The π population of C3 in o-quinone methide from density matrices under an energy cap

o-Quinone methide, C₇H₆O, is the planar ring C(O)–C(CH₂)–CH–CH–CH–CH, numbered 1 to 6 in that order, with O7 on C1 and C8 on C2. The ring atoms lie on a circle in the yz plane, with z pointing from its centre to C1 and numbers increasing from +z towards +y, and outside bonds are radial (120° angles within substituents). It has C1–C2 = 1.51, C2–C3 = 1.46, C3–C4 = 1.36, C4–C5 = 1.45, C5–C6 = 1.36, C6–C1 = 1.47, C1–O7 = 1.23, C2–C8 = 1.35 and C–H = 1.09 Å. Ĥ is the Coulomb Hamiltonian of 8 π electrons (48 more are frozen) in 8 orbitals: π₁² π₂² π₃² π₄² of Hartree–Fock (RHF) in cc-pVDZ, and the 4 virtual π combinations closest to the STO-3G space. Its rounded integrals define a finite-basis problem, not the continuum one. Energies are in mEh, with totals counted from E(RHF) = −343.417 Eh. The Fock levels are π₁ −551, π₂ −462 (28% on O7), π₃ −402, π₄ −309, π₅ 112 (28% on C8), π₆ 273 (29% on C1), π₇ 286 (27% on C5) and π₈ 456 (19% each on C1 and C2). Percentages are uncertified weights of orbitals on atoms and, below, of vectors in excitations i → a of the RHF determinant (only the largest are listed).

ψ is the lowest of 1764 ¹A′ states (in Cs), and A is the π population of C3, the number of electrons in its atomic orbital. Operators are projected on these states. Atomic orbitals are the valence STO-3G functions, projected on the active orbitals and Löwdin-orthogonalized. Enclose ⟨A⟩ in ψ by semidefinite programs over the 1108 elements of the one- and two-electron density matrices, given the electron number N, the spin S and an upper bound U on the energy. Bounds are rounded outwards. Widths are taken from the printed bounds; other table entries, intermediate steps and diagnostics use unrounded values.

The one-electron matrix of A has the rounded eigenvalues 0 (×7), 1. Filling the unrounded ones from either end with 4 pairs gives A₋ = 0 ≤ A ≤ A₊ = 2. Shell by shell, RHF gives 2×0.0515 (π₁) + 2×0.2162 (π₂) + 2×0.0221 (π₃) + 2×0.1887 (π₄) ≈ 0.957. Every state has ⟨O†O⟩ ≥ 0 for O ~ aa (D), a†a† (Q) and a†a (G), and ⟨O†O + OO†⟩ ≥ 0 for aaa (T1). For O ~ a†a that keep its spin and spatial symmetry, the eigenstate ψ also obeys 28 Brillouin equations ⟨[Ĥ, O]⟩ = 0 (B) and, being the lowest, stability, ⟨[O†, [Ĥ, O]]⟩ ≥ 0 (St). So ⟨A⟩ lies between the extremes of A over all density matrices that pass these tests and have ⟨Ĥ⟩ ≤ U; no gap is needed. With U = −101.75, from full CI, verified dual solutions give these intervals, whose widths are in units of 0.0214, the distance from RHF's 0.9571 to the uncertified true 0.9785:
conditions | largest block | seconds | energy ≥ | ⟨A⟩ | width
D and occupations ≤ 2 | 36 | 1.3 | −2248 | [A₋, A₊] | 93
DQ | 36 | 1.9 | −859 | [0.19, 1.77] | 74
DQG | 64 | 6.0 | −114 | [0.79, 1.16] | 17
DQG + B | 64 | 5.6 | −114 | [0.928, 1.024] | 4.5
DQG + T1 | 168 | 24 | −105.1 | [0.88, 1.08] | 9.3
DQG + T1 + B | 168 | 22 | −105.1 | [0.958, 0.997] | 1.8

B removes 74% of the DQG width. It cannot raise the energy bound, since the relaxed set is closed under orbital rotations. T1 takes the distance from that bound to U from 12.25 to 3.35, for which a square-root law predicts a width of 0.37×√(3.35/12.25) ≈ 0.19; it is 0.2. Keeping occupations between 0 and 2, DQG + B gives [0.89, 1.05] without D, [0.90, 1.05] without Q and [0.31, 1.63] without G.

On states of this N and S, with the squares O†O sorted by O's spin, the DQG certificates read, with rounded multipliers, A − 0.79 ⪰ 0.00792(U − Ĥ) + squares, whose mean in ψ includes 43% from singlet G, 26% from singlet D and 18% from triplet G; and 1.16 − A ⪰ 0.00777(U − Ĥ) + squares, whose mean in ψ includes 45% from singlet G, 18% from singlet Q and 17% from singlet D. DQG's extreme one-electron density matrices (uncertified) differ most in:
element | of A | at the minimum | in ψ | at the maximum
π₄–π₆ | 0.219 | −0.089 | −0.020 | 0.077
π₄–π₅ | 0.156 | −0.032 | 0.080 | 0.131
π₂–π₆ | 0.234 | −0.054 | 0.027 | 0.095
π₂–π₅ | 0.167 | −0.098 | −0.029 | 0.029
The minimum has |⟨[Ĥ, O]⟩| = 110 for the rotation of π₂ into π₆, and a violated doublet T1 condition, led by a(π₄) a(π₄) a(π₆). The maximum has |⟨[Ĥ, O]⟩| = 110 for the rotation of π₂ into π₆, and a violated doublet T1 condition, led by a(π₃) a(π₅) a(π₇).

Looser caps give these intervals, beside the extremes over genuine states under the same cap:
cap U | all ¹A′ states (uncertified) | DQG | DQG + B | DQG + B + St
none | – | [A₋, A₊] | [A₋, A₊] | [0.29, 1.66]
0 (RHF) | [0.43, 1.51] | [0.40, 1.54] | [0.74, 1.19] | [0.74, 1.19]
−92.4 (CISD) | [0.82, 1.14] | [0.73, 1.22] | [0.90, 1.05] | [0.90, 1.05]
−101.75 (full CI) | [0.9758, 0.9812] | [0.79, 1.16] | [0.928, 1.024] | [0.928, 1.024]

Under the RHF and CISD caps, DQG + B gives a narrower interval than perfect knowledge of which density matrices belong to states would. With no cap, B and St leave 68% of DQG's interval, and B alone 100%.